Raising a lower bound with T1 and T2 operators, a few at a time: 7 electrons in 6 orbitals of the radical CS[C]=O with its C1–S–C3–O dihedral at 60°

The radical C₂H₃OS (SMILES CS[C]=O, with its heavy atoms numbered from the left), turned about its S–C3 bond so that the dihedral C1–S–C3–O is 60° (from 180°). Bond lengths in Å: S–C3 1.67; C3–O 1.18. We keep 7 electrons in 6 localized ROHF/6-31G* orbitals of the doublet, and freeze the other 32. Filled in the mean field: 1 = σ(S–C3), 2 = π(C3–O), 3 = p(S). Half filled: 4 = π*(C3–O). Empty: 5 = π*′(C3–O), 6 = σ*(S–C3).

Let a_p and b_p remove an up and a down electron from orbital p, and E_pq = a_p†a_q + b_p†b_q. Then H = Σ h_pq E_pq + ½ Σ (pq|rs) (E_pq E_rs − δ_qr E_ps) is defined by these rounded integrals, with h_pq = h_qp and (pq|rs) = (qp|rs) = (rs|pq). Any others are set to zero. That can drop small repulsion integrals, apart from their mean field, which we add to h. With that and the rounding, this H is only a model of the active space. Energies are in millihartree.
h11 = −3448, h22 = −2710, h33 = −2392, h44 = −2572, h55 = −2520, h66 = −2364, h12 = 6, h13 = 5, h14 = 6, h16 = 215, h23 = −65, h24 = 2, h25 = −183, h34 = −130, h35 = −103, h45 = −2, h46 = 4, h56 = 27
(11|11) = 678, (11|22) = 340, (11|33) = 406, (11|44) = 449, (11|55) = 453, (11|66) = 549, (22|22) = 614, (22|33) = 225, (22|44) = 408, (22|55) = 517, (22|66) = 340, (33|33) = 457, (33|44) = 286, (33|55) = 276, (33|66) = 390, (44|44) = 510, (44|55) = 465, (44|66) = 407, (55|55) = 551, (55|66) = 423, (66|66) = 509
(13|13) = 31, (14|14) = 52, (15|15) = 38, (16|16) = 111, (25|25) = 143, (34|34) = 16, (35|35) = 15, (36|36) = 23, (45|45) = 32, (46|46) = 38, (56|56) = 23
(11|14) = −25, (11|16) = −74, (11|23) = 17, (11|25) = 94, (11|34) = 25, (11|35) = 18, (11|46) = −31, (22|14) = 21, (22|16) = −69, (22|25) = −104, (22|34) = 32, (22|35) = 42, (22|46) = 60, (33|14) = −40, (33|16) = 44, (33|25) = 38, (33|34) = −22, (33|35) = −29, (33|46) = −46, (44|14) = 56, (44|16) = −74, (44|25) = 41, (44|34) = 39, (44|35) = 30, (44|46) = 24, (55|14) = 34, (55|16) = −103, (55|25) = 15, (55|34) = 36, (55|35) = 44, (55|46) = 37, (66|14) = −24, (66|16) = −54, (66|25) = 68, (66|46) = −15
(12|15) = 20, (13|36) = 16, (14|16) = −29, (15|45) = 21, (15|56) = −25, (16|25) = −32, (16|34) = −23, (16|35) = −27, (16|46) = −31, (23|25) = 17, (25|46) = −20

E₀ is the lowest energy of this finite-basis H for 7 electrons with total spin 1/2. ⟨H⟩ is linear in the moments γ_pq = ⟨E_pq⟩ and Γ(pq|rs) = ⟨E_pq E_rs⟩ − δ_qr γ_ps, the spin-free one- and two-electron reduced density matrices (RDMs). As H is real, we can take the state to be real, with γ_pq = γ_qp and Γ(pq|rs) = Γ(rs|pq) = Γ(qp|sr). Minimizing ⟨H⟩ over all values of the moments that meet a chosen set of necessary conditions is a semidefinite program, and gives a lower bound (the variational 2-RDM method, or bootstrap).

Our operators are the excitations E_pq, the triplet excitations M_pq = √6 b_p†a_q, the singlet pairs S_pq = b_q a_p + b_p a_q, the triplet pairs T_pq = √6 a_q a_p, the hole pairs S† and T†, and c_p = √2 a_p and c†. The square roots only clear fractions. Averaging a state over all directions of its spin leaves γ and Γ unchanged, so we always do so, for trial states too. Then γ and Γ determine the averages of our operators' products, through ⟨a_p†a_q⟩ = γ_pq/2, ⟨a_p†b_r†b_s a_q⟩ = [2Γ(pq|rs) + Γ(ps|rq)]/6 and ⟨a_p†a_r†a_s a_q⟩ = [Γ(pq|rs) − Γ(ps|rq)]/6, and the same with a and b exchanged.

The N-representability conditions that we impose are:
- Sum rules, two for the number of electrons and one for the total spin: Σ γ_pp = 7, Σ_r Γ(pq|rr) = 6γ_pq and Σ Γ(pq|qp) = −12.
- The square O†O has ⟨O†O⟩ ≥ 0 for every real combination O of the operators in a chosen basis, so that their moment matrix ⟨A†B⟩ is positive semidefinite. It has a block for each type of operator, and the constant 1 counts as type E. Complete blocks give the P (S, T), Q (S†, T†) and G (E, M) conditions.

For a cubic operator O, the three-body terms cancel in the anticommutator {O†, O} = O†O + OO†, which we take as its square. So ⟨{O†, O}⟩ ≥ 0 is one more condition on the same moments (Erdahl). Cubic operators in the basis get blocks of their own, with entries ⟨{A†, B}⟩. The blocks Ec and Ma hold the products E_pq c_r (spin 1/2) and M_pq a_r (spin 3/2), and if complete they give the T2 condition. Sc and Ta hold S_pq c_r (spin 1/2) and T_pq a_r (spin 3/2), and give T1. Not all are independent, as S_pq c_r + S_qr c_p + S_rp c_q = 0. As in the T2′ condition, block Ec can also take linear operators L′ and L″, through ⟨(O + L′)†(O + L′) + (O + L″)(O + L″)†⟩ ≥ 0. We still write this as ⟨{O†, O}⟩, counting L′ and L″ among O's terms and marking them, as in c1′ and c1″.

This H is small enough to diagonalize, so we do that first. To make a trial state, we take the main kets of the exact lowest state, and optimize and round their amplitudes. This trial state, which we don't normalize, gives an upper bound. In its kets, pq creates the singlet pair a_p†b_q† + a_q†b_p†, pp creates a_p†b_p†, and a lone p creates a_p†.
ψ = 500|11 22 33 4⟩ − 77|11 33 55 4⟩ − 29|22 33 66 4⟩ + 18|11 25 33 4⟩ − 14|22 33 66 1⟩ + 12|22 33 55 1⟩ + 10|11 25 33 6⟩ − 10|22 33 44 6⟩ − 10|22 33 55 4⟩ − 9|11 22 66 4⟩ + 9|16 22 35 4⟩ − 9|16 22 44 3⟩ + 9|16 25 33 4⟩ + 5|11 22 33 6⟩ − 5|11 22 44 3⟩ − 5|11 22 55 4⟩ − 5|11 23 55 4⟩ − 5|11 33 55 6⟩ + 5|33 55 66 4⟩ + 3|11 33 44 2⟩ + 2|11 33 56 4⟩ + 2|16 22 33 4⟩ − 2|16 33 55 4⟩ + 2|33 44 55 6⟩ + 2|33 55 66 1⟩ + |11 22 34 6⟩ + |11 55 66 4⟩ + |13 22 66 4⟩ + |14 25 33 6⟩ − |16 22 55 4⟩ − |16 23 55 4⟩ − |16 25 44 3⟩ + |16 44 55 3⟩ + |22 33 55 6⟩ − |25 33 44 6⟩ − |25 33 66 4⟩
Its energy is U ≈ −11920.262, and its correlation energy, counted from its first ket, is 37. The orbitals hold 1.99, 1.95, 2.00, 1.00, 0.05 and 0.01 electrons. By the gap we mean U minus the lower bound, and by a gain or loss a rise or fall of the lower bound. We also use E₀ to judge our progress and decide when to stop.

We start with every linear and quadratic operator in the basis. The bound is then −11926.57.

At each step we look for single operators or small groups that would rule out the current minimizer, and shortlist them, mainly by cheap estimates that use ψ. We try each candidate by solving again, and keep the one that raises the bound most per operator. Those that we show or work through are picked afterwards: the winner, and a sample that favours large gains and violations. Choices are made before rounding, and ties or very near ties are broken arbitrarily. Gains, losses and computed bounds follow from the rounded gaps, so a very small gain or loss shows as zero. Moments, matrix entries, weights and other diagnostics are each rounded from unrounded values, so they can disagree in the last digits, or show as zero when small. Numbers are computed in floating point unless they are called proved. Proved bounds are rounded outwards, and the windows between them come from the printed numbers, as do percentages. By the minimizer we mean the optimal moments, taken near their analytic centre if they aren't unique.

The dual solution is a certificate: it writes ⟨H⟩ as the bound plus nonnegative terms, such as weighted squares. A term's slack is its value in ψ, so the slacks add up to the gap and show where the bound, or ψ, falls short. In a tight certificate, an operator's square can therefore have a large weight only if the operator nearly annihilates ψ. A certificate's split into squares isn't unique, so squares that we quote in different places can come from different splits. If a square averages to −v at the minimizer, forcing it up to zero should raise the bound by about kv²/2, where k is its stiffness. A new operator often gains more than that, since it allows other squares too. One extra solve gives the stiffness of every square: 1/k = gᵀ(∇²Φ)⁻¹g, where g is the gradient of that average with respect to the independent moments, and Φ = −μ Σ log det is the interior-point solver's barrier, summed over the blocks and scalar inequalities, at the central path's point with μ = gap/200.

Step 1. The gap is 6.31. We try 15 candidates, and show 7.
Slack in each block or other part of the certificate, leaving out any that rounds to zero: E 2.4, M 1.6, S 0.9, S† 0.9, T† 0.5.
(a) The minimizer has Γ(45|54) = −0.06 (−0.03 in ψ; coefficient 32 in ⟨H⟩) and γ55 = 0.066 (0.054 in ψ). For A = S45c2,
⟨{A†, A}⟩ = 4 − 2γ22 − 2γ44 − 2γ55 + Γ(22|44) + Γ(22|55) + 2Γ(44|55) + 2Γ(45|54) = −0.048
So O = A has ⟨{O†, O}⟩ = −0.048, against 0.0069 in ψ.
Adding S45c2 would give the enlarged matrix the lowest eigenvalue −0.048, whose eigenvector's square has stiffness 840, which suggests a gain of 1.0. It gains 0.54.
(b) The minimizer has γ55 = 0.066 (0.054 in ψ) and γ66 = 0.018 (0.013 in ψ). For A = T15a6,
⟨{A†, A}⟩ = 6 − 3γ11 − 3γ55 − 3γ66 + Γ(11|55) + Γ(11|66) − Γ(15|51) − Γ(16|61) + Γ(55|66) − Γ(56|65) = −0.008
So O = A has ⟨{O†, O}⟩ = −0.0080, against 0.0027 in ψ.
Adding T15a6 would give eigenvalue −0.0077 and stiffness 1600, so we expect 0.05. It gains 0.06.
Gains from other candidates: E45c2 → 0.37; M12a6, M21a6 and M42a6 → 0.44; M21a4, M21a6 and M42a6 → 0.40; M21a6 → 0.05; M22a4 → 0.05.
We keep S45c2, which takes three electrons from π(C3–O), π*(C3–O) and π*′(C3–O).

Step 2. The gap is 5.77. We try 48 candidates, and show 8.
Terms with most slack, taking at most one from each block: the square of E25 + 0.64 E11 + 0.62 E66 − 1.2 + … with weight 120 has 0.8; the square of M66 + 0.99 M11 + 0.31 M14 − 0.24 M55 + … with weight 60 has 0.6; the square of S11† + 0.75 S14† + 0.32 S44† − 0.28 S16† + … with weight 53 has 0.43.
(a) The minimizer has Γ(22|46) = 0.006 (0.019 in ψ; coefficient 120 in ⟨H⟩). For A = M21a6, B = M21a4, C = M12a6 and D = M42a6,
⟨{A†, A}⟩ = 3γ22 − 2Γ(11|22) + Γ(11|66) − Γ(12|21) − Γ(16|61) − 2Γ(22|66) − Γ(26|62) = −0.004
⟨{A†, B}⟩ = Γ(11|46) − Γ(14|61) − 2Γ(22|46) − Γ(24|62) = 0.031, ⟨{B†, B}⟩ = 3γ22 − 2Γ(11|22) + Γ(11|44) − Γ(12|21) − Γ(14|41) − 2Γ(22|44) − Γ(24|42) = 0.09
⟨{A†, C}⟩ = −3Γ(12|12) = −0.032, ⟨{B†, C}⟩ = 0, ⟨{C†, C}⟩ = 3γ11 − 2Γ(11|22) − 2Γ(11|66) − Γ(12|21) − Γ(16|61) + Γ(22|66) − Γ(26|62) = 0.16
⟨{A†, D}⟩ = −3Γ(12|42) = −0.025, ⟨{B†, D}⟩ = 0, ⟨{C†, D}⟩ = 3γ14 − Γ(12|24) − 2Γ(14|22) − 2Γ(14|66) − Γ(16|64) = −0.03, ⟨{D†, D}⟩ = 3γ44 − 2Γ(22|44) + Γ(22|66) − Γ(24|42) − Γ(26|62) − 2Γ(44|66) − Γ(46|64) = 0.10
So O = A − 0.3B + 0.2C + 0.2D has ⟨{O†, O}⟩ = −0.029, against 0.0077 in ψ.
Adding M12a6, M21a4, M21a6 and M42a6 would give eigenvalue −0.025 and stiffness 2400, so we expect 0.75. They gain 0.67.
(b) The minimizer has γ55 = 0.063 (0.054 in ψ) and γ66 = 0.019 (0.013 in ψ). For A = T15a6,
⟨{A†, A}⟩ = 6 − 3γ11 − 3γ55 − 3γ66 + Γ(11|55) + Γ(11|66) − Γ(15|51) − Γ(16|61) + Γ(55|66) − Γ(56|65) = −0.008
So O = A has ⟨{O†, O}⟩ = −0.0080, against 0.0027 in ψ.
Adding T15a6 would give eigenvalue −0.0078 and stiffness 1400, so we expect 0.04. It gains 0.05.
Gains from other candidates: E26c1 → 0.02; S16c4 → 0.03; S44c2 → 0.02; S44c2, S44c3, S44c5 and S46c2 → 0.16; S44c2 and S46c2 → 0.07; T14a5 and T15a6 → 0.19.
We keep M12a6, M21a4, M21a6 and M42a6.

Step 3. The gap is 5.10. We try 30 candidates, and show 9.
(a) The minimizer has γ66 = 0.019 (0.013 in ψ) and Γ(22|66) = 0.017 (0.024 in ψ). For A = T12a6 and B = T14a5,
⟨{A†, A}⟩ = 6 − 3γ11 − 3γ22 − 3γ66 + Γ(11|22) + Γ(11|66) − Γ(12|21) − Γ(16|61) + Γ(22|66) − Γ(26|62) = −0.0038
⟨{A†, B}⟩ = Γ(24|65) − Γ(25|64) = 0.015, ⟨{B†, B}⟩ = 6 − 3γ11 − 3γ44 − 3γ55 + Γ(11|44) + Γ(11|55) − Γ(14|41) − Γ(15|51) + Γ(44|55) − Γ(45|54) = 0.08
So O = A − 0.2B has ⟨{O†, O}⟩ = −0.0066, against 0.0067 in ψ.
Adding T12a6 and T14a5 would give eigenvalue −0.0065 and stiffness 2200, so we expect 0.05. They gain 0.06, and separately they gain 0.03 and 0.00.
(b) The minimizer has Γ(55|66) = 0.026 (0.004 in ψ). For A = M51a6 and B = M21a4,
⟨{A†, A}⟩ = 3γ55 − 2Γ(11|55) + Γ(11|66) − Γ(15|51) − Γ(16|61) − 2Γ(55|66) − Γ(56|65) = −0.004
⟨{A†, B}⟩ = −Γ(24|65) − 2Γ(25|64) = 0.017, ⟨{B†, B}⟩ = 3γ22 − 2Γ(11|22) + Γ(11|44) − Γ(12|21) − Γ(14|41) − 2Γ(22|44) − Γ(24|42) = 0.08
So O = A − 0.2B has ⟨{O†, O}⟩ = −0.0076, against 0.011 in ψ.
Adding M51a6 would give eigenvalue −0.0086 and stiffness 2400, so we expect 0.09. It gains 0.16.
(c) The minimizer has γ66 = 0.019 (0.013 in ψ) and Γ(22|66) = 0.017 (0.024 in ψ). For A = T12a6,
⟨{A†, A}⟩ = 6 − 3γ11 − 3γ22 − 3γ66 + Γ(11|22) + Γ(11|66) − Γ(12|21) − Γ(16|61) + Γ(22|66) − Γ(26|62) = −0.0038
So O = A has ⟨{O†, O}⟩ = −0.0038, against 0.0057 in ψ.
Adding T12a6 would give eigenvalue −0.0038 and stiffness 2200, so we expect 0.02. It gains 0.03.
Gains from other candidates: M11a2 → 0.08; M51a4 → 0.13; M61a2 → 0.04; S15c2 → 0.08; S25c1 → 0.04; S55c4 → 0.01.
We keep M51a6, which takes two electrons from σ(S–C3) and σ*(S–C3) and puts one into π*′(C3–O). Since M51a6 takes an electron from the nearly empty σ*(S–C3), and its adjoint puts an electron into the nearly full σ(S–C3), both nearly annihilate ψ, and its square averages to only 0.010 there. The new certificate has M51a6 in the square of M51a6 + 0.93 M21a6 − 0.32 M21a4 + 0.21 M42a6 + …, with weight 19.

Step 4. The gap is 4.94. We try 30 candidates, and show 12.
(a) The minimizer has Γ(55|66) = 0.026 (0.004 in ψ). For A = M51a6 and B = M15a6,
⟨{A†, A}⟩ = 3γ55 − 2Γ(11|55) + Γ(11|66) − Γ(15|51) − Γ(16|61) − 2Γ(55|66) − Γ(56|65) = 0.0024
⟨{A†, B}⟩ = −3Γ(15|15) = 0.20, ⟨{B†, B}⟩ = 3γ11 − 2Γ(11|55) − 2Γ(11|66) − Γ(15|51) − Γ(16|61) + Γ(55|66) − Γ(56|65) = 5.82
So O = A − 0.03B has ⟨{O†, O}⟩ = −0.0044, against 0.0080 in ψ.
Adding M15a6 would give eigenvalue −0.0070 and stiffness 3600, so we expect 0.09. It gains 0.13.
(b) The minimizer has Γ(55|66) = 0.026 (0.004 in ψ). For A = M51a6 and B = M45a6,
⟨{A†, A}⟩ = 3γ55 − 2Γ(11|55) + Γ(11|66) − Γ(15|51) − Γ(16|61) − 2Γ(55|66) − Γ(56|65) = 0.0024
⟨{A†, B}⟩ = −3Γ(15|45) = 0.153, ⟨{B†, B}⟩ = 3γ44 − 2Γ(44|55) − 2Γ(44|66) − Γ(45|54) − Γ(46|64) + Γ(55|66) − Γ(56|65) = 2.93
So O = A − 0.05B has ⟨{O†, O}⟩ = −0.0056, against 0.010 in ψ.
Adding M45a6 would give eigenvalue −0.0083 and stiffness 3100, so we expect 0.11. It gains 0.15.
(c) The minimizer has Γ(25|46) = 0.08 (0.04 in ψ; coefficient −40 in ⟨H⟩). For A = M21a6, B = M12a6, C = M42a6 and D = M51a4,
⟨{A†, A}⟩ = 3γ22 − 2Γ(11|22) + Γ(11|66) − Γ(12|21) − Γ(16|61) − 2Γ(22|66) − Γ(26|62) = 0.0110
⟨{A†, B}⟩ = −3Γ(12|12) = −0.0249, ⟨{B†, B}⟩ = 3γ11 − 2Γ(11|22) − 2Γ(11|66) − Γ(12|21) − Γ(16|61) + Γ(22|66) − Γ(26|62) = 0.153
⟨{A†, C}⟩ = −3Γ(12|42) = −0.0186, ⟨{B†, C}⟩ = 3γ14 − Γ(12|24) − 2Γ(14|22) − 2Γ(14|66) − Γ(16|64) = −0.009, ⟨{C†, C}⟩ = 3γ44 − 2Γ(22|44) + Γ(22|66) − Γ(24|42) − Γ(26|62) − 2Γ(44|66) − Γ(46|64) = 0.083
⟨{A†, D}⟩ = −2Γ(25|46) − Γ(26|45) = −0.142, ⟨{B†, D}⟩ = 0, ⟨{C†, D}⟩ = 0, ⟨{D†, D}⟩ = 3γ55 + Γ(11|44) − 2Γ(11|55) − Γ(14|41) − Γ(15|51) − 2Γ(44|55) − Γ(45|54) = 2.92
So O = A + 0.2B + 0.2C + 0.05D has ⟨{O†, O}⟩ = −0.0046, against 0.0071 in ψ.
Adding M51a4 would give eigenvalue −0.0057 and stiffness 7100, so we expect 0.12. It gains 0.15.
Gains from other candidates: M11a2 → 0.07; M11a3 → 0.04; M11a6 → 0.02; M22a5 → 0.02; M62a6 → 0.04; S15c2 → 0.06; S25c1 → 0.03; S25c1 and S25c6 → 0.06; S26c1 → 0.01.
We keep M45a6, which takes two electrons from π*′(C3–O) and σ*(S–C3) and puts one into π*(C3–O).

Step 5. The gap is 4.79. We try 31 candidates, and show 11.
(a) The minimizer has γ14 = −0.004 (0.001 in ψ; coefficient 12 in ⟨H⟩) and Γ(44|66) = 0.019 (0.012 in ψ). For A = M11a6, B = M41a6 and C = M61a6,
⟨{A†, A}⟩ = 3γ11 − 3Γ(11|11) − Γ(11|66) − 2Γ(16|61) = −0.001
⟨{A†, B}⟩ = 3γ14 − 3Γ(11|14) − 2Γ(14|66) − Γ(16|64) = −0.007, ⟨{B†, B}⟩ = 3γ44 − 2Γ(11|44) + Γ(11|66) − Γ(14|41) − Γ(16|61) − 2Γ(44|66) − Γ(46|64) = 0.005
⟨{A†, C}⟩ = 3γ16 − 3Γ(11|16) − 3Γ(16|66) = −0.003, ⟨{B†, C}⟩ = 3γ46 − 2Γ(11|46) − Γ(14|61) − 3Γ(46|66) = −0.003, ⟨{C†, C}⟩ = 3γ66 − Γ(11|66) − 2Γ(16|61) − 3Γ(66|66) = 0.004
So O = A + 0.7B + 0.5C has ⟨{O†, O}⟩ = −0.012, against 0.0062 in ψ.
Adding M11a6, M41a6 and M61a6 would give eigenvalue −0.0073 and stiffness 3200, so we expect 0.09. They gain 0.18, and separately they gain 0.03, 0.01 and 0.02.
(b) The minimizer has Γ(55|66) = 0.023 (0.004 in ψ). For A = M51a6, B = M15a6 and C = M45a6,
⟨{A†, A}⟩ = 3γ55 − 2Γ(11|55) + Γ(11|66) − Γ(15|51) − Γ(16|61) − 2Γ(55|66) − Γ(56|65) = 0.0077
⟨{A†, B}⟩ = −3Γ(15|15) = 0.207, ⟨{B†, B}⟩ = 3γ11 − 2Γ(11|55) − 2Γ(11|66) − Γ(15|51) − Γ(16|61) + Γ(55|66) − Γ(56|65) = 5.81
⟨{A†, C}⟩ = −3Γ(15|45) = 0.130, ⟨{B†, C}⟩ = 3γ14 − 2Γ(14|55) − 2Γ(14|66) − Γ(15|54) − Γ(16|64) = −0.01, ⟨{C†, C}⟩ = 3γ44 − 2Γ(44|55) − 2Γ(44|66) − Γ(45|54) − Γ(46|64) + Γ(55|66) − Γ(56|65) = 2.92
So O = A − 0.04B − 0.04C has ⟨{O†, O}⟩ = −0.0053, against 0.0088 in ψ.
Adding M15a6 would give eigenvalue −0.0073 and stiffness 7300, so we expect 0.19. It gains 0.20.
Gains from other candidates: M34a6 → 0.03; M51a4 → 0.17; M52a5 → 0.03; S15c2 → 0.07; S22c4 → 0.02; S25c1 → 0.04; S44c3 → 0.02; S55c4 → 0.02; S56c2 → 0.02.
We keep M15a6, which takes two electrons from π*′(C3–O) and σ*(S–C3) and puts one into σ(S–C3).

Step 6. The gap is 4.59. We try 30 candidates, and show 10.
(a) The minimizer has Γ(33|44) = 1.985 (1.994 in ψ). For A = S44c3,
⟨{A†, A}⟩ = 8 − 4γ33 − 8γ44 + 4Γ(33|44) + 4Γ(44|44) = −0.007
So O = A has ⟨{O†, O}⟩ = −0.0070, against 0.0065 in ψ.
Adding S44c3 would give eigenvalue −0.0078 and stiffness 660, so we expect 0.02. It gains 0.03.
(b) The minimizer has Γ(25|46) = 0.07 (0.04 in ψ; coefficient −40 in ⟨H⟩). For A = M21a6, B = M12a6, C = M42a6 and D = M51a4,
⟨{A†, A}⟩ = 3γ22 − 2Γ(11|22) + Γ(11|66) − Γ(12|21) − Γ(16|61) − 2Γ(22|66) − Γ(26|62) = 0.0088
⟨{A†, B}⟩ = −3Γ(12|12) = −0.0208, ⟨{B†, B}⟩ = 3γ11 − 2Γ(11|22) − 2Γ(11|66) − Γ(12|21) − Γ(16|61) + Γ(22|66) − Γ(26|62) = 0.153
⟨{A†, C}⟩ = −3Γ(12|42) = −0.0156, ⟨{B†, C}⟩ = 3γ14 − Γ(12|24) − 2Γ(14|22) − 2Γ(14|66) − Γ(16|64) = −0.018, ⟨{C†, C}⟩ = 3γ44 − 2Γ(22|44) + Γ(22|66) − Γ(24|42) − Γ(26|62) − 2Γ(44|66) − Γ(46|64) = 0.090
⟨{A†, D}⟩ = −2Γ(25|46) − Γ(26|45) = −0.139, ⟨{B†, D}⟩ = 0, ⟨{C†, D}⟩ = 0, ⟨{D†, D}⟩ = 3γ55 + Γ(11|44) − 2Γ(11|55) − Γ(14|41) − Γ(15|51) − 2Γ(44|55) − Γ(45|54) = 2.91
So O = A + 0.2B + 0.2C + 0.05D has ⟨{O†, O}⟩ = −0.0041, against 0.0071 in ψ.
Adding M51a4 would give eigenvalue −0.0061 and stiffness 8100, so we expect 0.15. It gains 0.19.
Gains from other candidates: M31a4 → 0.06; M34a6 → 0.02; M41a2 → 0.01; M62a6 → 0.04; S15c2 → 0.07; S22c5, S44c2 and S44c3 → 0.10; S36c2 → 0.02; S44c2 and S44c3 → 0.08.
We keep M51a4, which takes two electrons from σ(S–C3) and π*(C3–O) and puts one into π*′(C3–O). The new certificate has M51a4 in the square of M21a6 − 0.37 M51a6 + 0.22 M42a6 + 0.03 M51a4 + …, with weight 49.

Step 7. The gap is 4.40. We try 48 candidates, and show 7.
The off-diagonal moments that lower the minimizer's energy most, relative to ψ, are γ25 = 0.063 (0.059 in ψ; coefficient −366 in ⟨H⟩), Γ(16|46) = 0.046 (0.028 in ψ; coefficient −62 in ⟨H⟩) and Γ(22|25) = 0.076 (0.071 in ψ; coefficient −208 in ⟨H⟩).
Gains from some candidates: M32a5 and M62a6 → 0.06; M61a2 → 0.09; S15c2 → 0.08; S44c2 → 0.01; S44c3 → 0.05; T12a4, T13a6 and T15a6 → 0.04; T13a6, T14a5 and T15a6 → 0.02.
A larger group can help where its members can't. So when progress is slow, we may also add many of a block's operators at once, and repeatedly drop those that the certificate needs least. Of the groups along the way that are small enough for one step (never over 14) and keep over 15% of the gain that the pruning starts with, we take the one that gains most per operator. Blocks that are hardly violated or lack fewer than four operators are left out. A dash means that the operators added gain too little to be worth pruning, or that pruning left no such group. In blocks Ec, Ma and Sc the pruning starts from only 64 of the missing operators.
block | lowest eigenvalue if complete | missing operators | gain from all | group left by pruning | its gain | per operator
Ec | −0.035 | 228 | 4.07 | E11c4, E14c1, E16c6, E21c2, E25c6, E26c2, E33c1, E44c1, E44c4, E46c1, E52c6, E54c5, c1′, c4′ | 0.16 | 0.011
Ma | −0.024 | 82 | 2.21 | M11a4, M11a6, M61a4, M61a6 | 0.46 | 0.12
Sc | −0.036 | 89 | 1.89 | S11c2, S11c3, S13c6, S14c2, S14c3, S15c2, S22c3, S44c2, S44c3, S44c5, S46c3, S55c2, S55c3, S66c3 | 0.54 | 0.039
Ta | −0.0063 | 20 | 0.15 | – | – | –
We keep M11a4, M11a6, M61a4 and M61a6.
Along the way we also measured M11a6 and M61a4 together, which would have gained 0.28. That is more per operator than our choice, but we passed them over for gaining too little in all.

Step 8. The gap is 3.94. We try 48 candidates, and show 6.
Slack by part: E 1.41, M 0.52, S 0.28, S† 0.72, T† 0.20, Ma 0.72, Sc 0.09.
Gains from some candidates: M14a6 → 0.07; M24a6 → 0.02; M31a4 → 0.05; M65a6 → 0.02; S15c2 → 0.12; S25c1 → 0.06.
We again add many operators at once and prune them. In blocks Ec, Ma and Sc the pruning starts from only 64 of the missing operators.
block | lowest eigenvalue if complete | missing operators | gain from all | group left by pruning | its gain | per operator
Ec | −0.030 | 228 | 3.61 | E21c2, E21c5, E25c1, E41c6, E46c1, E51c2, E51c5, E54c5, c1′ | 0.10 | 0.011
Ma | −0.024 | 78 | 1.75 | M11a5, M13a4, M21a5, M22a4, M23a5, M31a4, M32a5, M41a6, M51a2, M51a5, M52a3, M52a5, M54a5, M55a6 | 0.54 | 0.039
Sc | −0.036 | 89 | 1.71 | S11c2, S11c3, S13c6, S14c2, S14c3, S15c2, S22c3, S44c3, S44c5, S46c3, S55c2, S55c3, S66c3 | 0.47 | 0.036
Ta | −0.0057 | 20 | 0.11 | – | – | –
We keep S15c2, which takes three electrons from σ(S–C3), π(C3–O) and π*′(C3–O).

Step 9. The gap is 3.82. We try 48 candidates, and show 11.
Terms with most slack: the square of E25 + 0.35 E16 − 0.35 E66 + 1.78 + … with weight 104 has 0.44; the square of M51a6 + 0.54 M21a6 + 0.33 M61a6 − 0.24 M21a4 + … with weight 32 has 0.27.
(a) The minimizer has Γ(66|66) = 0.013 (0.009 in ψ). For A = M61a6, B = M11a4, C = M11a6 and D = M14a6,
⟨{A†, A}⟩ = 3γ66 − Γ(11|66) − 2Γ(16|61) − 3Γ(66|66) = 0.0032
⟨{A†, B}⟩ = −Γ(14|66) − 2Γ(16|64) = −0.0068, ⟨{B†, B}⟩ = 3γ11 − 3Γ(11|11) − Γ(11|44) − 2Γ(14|41) = 0.017
⟨{A†, C}⟩ = 3γ16 − 3Γ(11|16) − 3Γ(16|66) = −0.0011, ⟨{B†, C}⟩ = −Γ(11|46) − 2Γ(14|61) = −0.0006, ⟨{C†, C}⟩ = 3γ11 − 3Γ(11|11) − Γ(11|66) − 2Γ(16|61) = 0.005
⟨{A†, D}⟩ = −3Γ(14|16) = −0.082, ⟨{B†, D}⟩ = 3Γ(11|16) + Γ(14|46) − Γ(16|44) = 0.029, ⟨{C†, D}⟩ = −3Γ(11|14) + Γ(14|66) − Γ(16|64) = −0.033, ⟨{D†, D}⟩ = 3γ11 − 2Γ(11|44) − 2Γ(11|66) − Γ(14|41) − Γ(16|61) + Γ(44|66) − Γ(46|64) = 2.98
So O = A + 0.3B + 0.3C + 0.03D has ⟨{O†, O}⟩ = −0.0020, against 0.0031 in ψ.
Adding M14a6 would give eigenvalue −0.0020 and stiffness 23000, so we expect 0.05. It gains 0.07.
(b) The minimizer has Γ(45|54) = −0.034 (−0.026 in ψ; coefficient 32 in ⟨H⟩) and γ55 = 0.060 (0.054 in ψ). For A = S45c2 and B = S56c2,
⟨{A†, A}⟩ = 4 − 2γ22 − 2γ44 − 2γ55 + Γ(22|44) + Γ(22|55) + 2Γ(44|55) + 2Γ(45|54) = 0.0012
⟨{A†, B}⟩ = −2γ46 + Γ(22|46) + 2Γ(45|56) + 2Γ(46|55) = −0.0099, ⟨{B†, B}⟩ = 4 − 2γ22 − 2γ55 − 2γ66 + Γ(22|55) + Γ(22|66) + 2Γ(55|66) + 2Γ(56|65) = 0.011
So O = A + 0.6B has ⟨{O†, O}⟩ = −0.0067, against 0.0089 in ψ.
Adding S56c2 would give eigenvalue −0.0051 and stiffness 700, so we expect 0.01. It gains 0.01.
(c) The minimizer has Γ(33|55) = 0.110 (0.107 in ψ). For A = M32a5 and B = M42a6,
⟨{A†, A}⟩ = 3γ33 − 2Γ(22|33) + Γ(22|55) − Γ(23|32) − Γ(25|52) − 2Γ(33|55) − Γ(35|53) = −0.00033
⟨{A†, B}⟩ = −2Γ(34|65) − Γ(35|64) = −0.0049, ⟨{B†, B}⟩ = 3γ44 − 2Γ(22|44) + Γ(22|66) − Γ(24|42) − Γ(26|62) − 2Γ(44|66) − Γ(46|64) = 0.09
So O = A + 0.05B has ⟨{O†, O}⟩ = −0.00060, against 0.0011 in ψ.
Adding M32a5 would give eigenvalue −0.0013 and stiffness 5100, so we expect less than 0.01. It gains 0.01.
Gains from other candidates: E21c5, E41c6 and E46c1 → 0.00; M11a2 → 0.02; M11a5 → 0.02; M41a6 → 0.06; M52a6 → 0.01; M61a2 → 0.06; S44c3 → 0.01; T12a3, T24a5 and T25a6 → 0.02.
We keep M14a6, which takes two electrons from π*(C3–O) and σ*(S–C3) and puts one into σ(S–C3).

Step 10. The gap is 3.75. We try 48 candidates, and show 11.
(a) The minimizer has Γ(23|44) = 0.0046 (0.0021 in ψ; coefficient 0 in ⟨H⟩). For A = S44c3 and B = S44c2,
⟨{A†, A}⟩ = 8 − 4γ33 − 8γ44 + 4Γ(33|44) + 4Γ(44|44) = −0.003
⟨{A†, B}⟩ = −4γ23 + 4Γ(23|44) = 0.006, ⟨{B†, B}⟩ = 8 − 4γ22 − 8γ44 + 4Γ(22|44) + 4Γ(44|44) = 0.001
So O = A − 0.7B has ⟨{O†, O}⟩ = −0.011, against 0.013 in ψ.
Adding S44c2 and S44c3 would give eigenvalue −0.0091 and stiffness 490, so we expect 0.02. They gain 0.03, and separately they gain 0.01 and 0.01.
(b) For A = S44c2 and B = S46c2,
⟨{A†, A}⟩ = 8 − 4γ22 − 8γ44 + 4Γ(22|44) + 4Γ(44|44) = 0.0011
⟨{A†, B}⟩ = −4γ46 + 2Γ(22|46) + 4Γ(44|46) = −0.018, ⟨{B†, B}⟩ = 4 − 2γ22 − 2γ44 − 2γ66 + Γ(22|44) + Γ(22|66) + 2Γ(44|66) + 2Γ(46|64) = 0.049
So O = A + 0.3B has ⟨{O†, O}⟩ = −0.0053, against 0.011 in ψ.
Adding S44c2 and S46c2 would give eigenvalue −0.0065 and stiffness 300, so we expect 0.01. They gain 0.01.
(c) The minimizer has γ14 = −0.0004 (0.0006 in ψ; coefficient 12 in ⟨H⟩) and Γ(44|66) = 0.018 (0.012 in ψ). For A = M11a6, B = M41a6 and C = M61a4,
⟨{A†, A}⟩ = 3γ11 − 3Γ(11|11) − Γ(11|66) − 2Γ(16|61) = 0.0049
⟨{A†, B}⟩ = 3γ14 − 3Γ(11|14) − 2Γ(14|66) − Γ(16|64) = −0.0061, ⟨{B†, B}⟩ = 3γ44 − 2Γ(11|44) + Γ(11|66) − Γ(14|41) − Γ(16|61) − 2Γ(44|66) − Γ(46|64) = 0.008
⟨{A†, C}⟩ = −3Γ(16|46) = −0.118, ⟨{B†, C}⟩ = −3Γ(46|46) = 0.00, ⟨{C†, C}⟩ = 3γ66 + Γ(11|44) − 2Γ(11|66) − Γ(14|41) − Γ(16|61) − 2Γ(44|66) − Γ(46|64) = 2.98
So O = A + 0.5B + 0.04C has ⟨{O†, O}⟩ = −0.0039, against 0.0027 in ψ.
Adding M41a6 would give eigenvalue −0.0052 and stiffness 1900, so we expect 0.03. It gains 0.06.
Gains from other candidates: M11a2 → 0.02; M11a5 → 0.02; M52a6 → 0.01; M61a2 → 0.06; S44c3 → 0.01; S56c2 → 0.02; T12a3, T24a5 and T25a6 → 0.02; T23a6, T24a5 and T25a6 → 0.01.
We keep M41a6, which takes two electrons from σ(S–C3) and σ*(S–C3) and puts one into π*(C3–O). Since M41a6 takes an electron from the nearly empty σ*(S–C3), and its adjoint puts an electron into the nearly full σ(S–C3), both nearly annihilate ψ, and its square averages to only 0.0086 there. The new certificate has M41a6 in the square of M11a6 + 0.46 M61a6 − 0.33 M21a6 + 0.11 M41a6 + …, with weight 63, and its cross terms with M41a6 supply −12 of the coefficient −62 of Γ(11|46) in ⟨H⟩.

Step 11. The gap is 3.69. We try 48 candidates, and show 6.
add | lowest eigenvector of the enlarged matrix | eigenvalue −v | eigenvector's square in ψ | k | kv²/2 | gain
M22a4, M32a5, M52a5 | 0.8 M32a5 − 0.5 M52a5 + 0.4 M22a4 + 0.2 M21a6 + … | −0.0057 | 0.0039 | 1800 | 0.03 | 0.06
M61a2 | 0.9 M21a6 + 0.2 M61a6 + 0.2 M42a6 + 0.017 M61a2 + … | −0.0015 | 0.0030 | 25000 | 0.03 | 0.06
M61a5 | 0.9 M51a6 − 0.4 M61a6 − 0.1 M11a6 − 0.1 M61a5 + … | −0.0011 | 0.0065 | 13000 | 0.01 | 0.03
S44c2, S44c5, S46c2 | 0.8 S44c2 + 0.3 S46c2 + 0.3 S44c5 + 0.2 S45c2 + … | −0.0082 | 0.0095 | 310 | 0.01 | 0.02
S56c2 | 0.9 S45c2 + 0.5 S56c2 − 0.03 S15c2 | −0.0036 | 0.0066 | 780 | 0.01 | 0.01
T12a3, T24a5, T25a6 | 0.9 T24a5 − 0.5 T25a6 + 0.015 T12a3 | −0.0057 | 0.0032 | 1700 | 0.03 | 0.04
We keep M61a2, which takes two electrons from σ(S–C3) and π(C3–O) and puts one into σ*(S–C3).

Step 12. The gap is 3.63. We try 48 candidates, and show 8.
add | eigenvector | −v | in ψ | k | kv²/2 | gain
E41c6, E46c1 | 0.8 E46c1 − 0.6 E41c6 | −0.0051 | 0.0088 | 880 | 0.01 | 0.01
M21a5 | 0.8 M11a6 + 0.4 M61a6 + 0.2 M21a6 + 0.1 M21a5 + … | −0.0014 | 0.0038 | 21000 | 0.02 | 0.04
M22a5 | 0.9 M21a6 + 0.4 M22a5 + 0.2 M42a6 + 0.2 M12a6 + … | −0.0011 | 0.0026 | 14000 | 0.01 | 0.02
M31a4 | 0.9 M51a6 + 0.3 M61a6 + 0.2 M31a4 + 0.2 M21a6 + … | −0.0019 | 0.0058 | 12000 | 0.02 | 0.05
M52a5, M65a6 | 0.7 M51a6 + 0.5 M65a6 − 0.4 M52a5 + 0.2 M21a6 + … | −0.0021 | 0.0065 | 3500 | 0.01 | 0.02
S36c2 | 0.9 S45c2 − 0.4 S36c2 + 0.1 S15c2 | −0.0027 | 0.0081 | 1800 | 0.01 | 0.02
S44c3 | 0.9 S44c3 − 0.4 S45c2 − 0.1 S15c2 | −0.0033 | 0.0065 | 810 | <0.01 | 0.01
S55c6 | 0.9 S45c2 + 0.4 S15c2 + 0.011 S55c6 | −0.0010 | 0.0059 | 13000 | 0.01 | 0.01
We keep M31a4, which takes two electrons from σ(S–C3) and π*(C3–O) and puts one into p(S). The new certificate has M31a4 in the square of M51a6 + 0.53 M11a6 + 0.51 M61a6 + 0.17 M11a4 + 0.17 M31a4 + …, with weight 29, and its cross terms with M31a4 supply 5.0 of the coefficient 10 of γ13 in ⟨H⟩.

At step 2 we also tried adding many operators at once and pruning them, but got no better small group. With 18 operators added, the bound is −11923.84 and the gap is 3.58. We stop here, after trying two more steps and undoing them, because they gain little per operator. The first one's best candidate, M21a5, would gain only 0.04. Adding many operators at once and pruning them gives no better small group.

To judge what completing one block would gain, we can add up kv²/2 over the negative eigenvectors that it would have at the last minimizer:
block | lowest eigenvalue | Σ kv²/2 | gain
Ec | −0.031 | 8.3 | 3.25
Ma | −0.019 | 1.1 | 1.39
Sc | −0.026 | 1.4 | 1.49
Ta | −0.0080 | 0.07 | 0.11
Completing every cubic block would leave a gap of 0.323.

Call an orbital full if it holds over 1.5 electrons in ψ, empty if under 0.5, and otherwise half-full. This is what the bound loses when a whole class of operators is taken out of the basis, leaving aside the constant and any linear operators:
block | takes electrons from | puts them into | operators | loss
Ma | full, half-full | full | 3 | 0.68
Ma | empty, full | full | 3 | 1.93
Ma | empty, half-full | full | 1 | 0.07
Ma | empty, empty | full | 1 | 0.16
Ma | empty, full | half-full | 2 | 0.44
Ma | empty, empty | half-full | 1 | 0.28
Ma | full, half-full | empty | 2 | 0.51
Ma | empty, full | empty | 2 | 0.85
Ma | full, full | empty | 1 | 0.05
Sc | empty, full, full | – | 1 | 0.12
Sc | empty, full, half-full | – | 1 | 0.65

A cheaper search takes the candidate with the highest score per operator at each step, without trying the others. Let −v be the lowest eigenvalue that the candidate's block would have at the minimizer, and s the average in ψ of that eigenvector's square. To offset the factors √6, we divide the violations in blocks Ma and Ta by 1.5 before comparing them. From the same start, each score picks up to 13 operators, and stops sooner if it finds no candidate that fits. These are its picks, and the gap after each:
By the violation v: S45c2 → 5.77; S44c2 → 5.75; S46c2 → 5.70; S24c5 → 5.65; S15c2 → 5.56; S44c3 → 5.51; S44c5 → 5.43; S14c5 and S22c5 → 5.27; S11c5 → 5.19; S46c3 → 5.14; S44c6 → 5.13; S56c1 → 5.05.
By the relative violation v/(v + s): S45c2 → 5.77; T15a6 → 5.72; T14a5 → 5.58; S15c2 → 5.50; S24c5 → 5.46; T12a4 → 5.42; T12a6 → 5.34; S44c6 → 5.33; S46c1 → 5.32; S14c6 → 5.28; S44c1 → 5.22; S56c2 → 5.18; S66c4 → 5.14.
By their product v²/(v + s): S45c2 → 5.77; S44c2 and S46c2 → 5.70; S24c5 → 5.65; S11c5, S14c5, S22c5 and S44c5 → 5.31; S15c2 → 5.24; S44c3 → 5.19; S26c1, S45c1 and S56c1 → 5.04.
By the estimate kv²/2, capped at gap × v/(v + s): S45c2 → 5.77; M12a6, M21a4, M21a6 and M42a6 → 5.10; M51a4 → 4.97; M51a6 → 4.79; M15a6 → 4.62; M45a6 → 4.40; S15c2 → 4.32; M61a2 → 4.24; M11a6 and M41a6 → 4.14.
The search above, which also added many operators at once and pruned them, left 3.94 after 13 operators.

The sum-of-squares certificate for the conditions that we chose, rounded to rational numbers and verified in exact arithmetic, proves E₀ ≥ −11923.84. These are some of its main squares:
weight | operator | slack
438 | E16 + 0.2 E66 + 0.17 E33 − 0.62 + … | 0.29
205 | E25 + 0.23 E11 + 0.18 E66 − 0.34 + … | 0.36
73 | S22† − 0.59 S25† + 0.25 S14† + 0.24 S35† + … | 0.05
66 | M21a6 + 0.19 M42a6 − 0.16 M21a4 + 0.16 M12a6 + … | 0.17
65 | M11a6 + 0.46 M61a6 + 0.19 M11a4 + 0.11 M41a6 + … | 0.19
39 | M51a6 + 0.19 M61a6 − 0.13 M21a4 + 0.12 M31a4 + … | 0.25
The sum E11 + E66 counts the electrons in σ(S–C3) and σ*(S–C3) together, and that number fluctuates much less than its parts: its variance is 0.0056 in ψ, against 0.021 for E11 alone.

With the trial state, we have proved −11923.84 ≤ E₀ ≤ −11920.26, a window of 3.58, or 10% of ψ's correlation energy. Our earlier diagonalization gave E₀ ≈ −11920.41, so the lower bound is off by 3.43 and the upper by 0.15.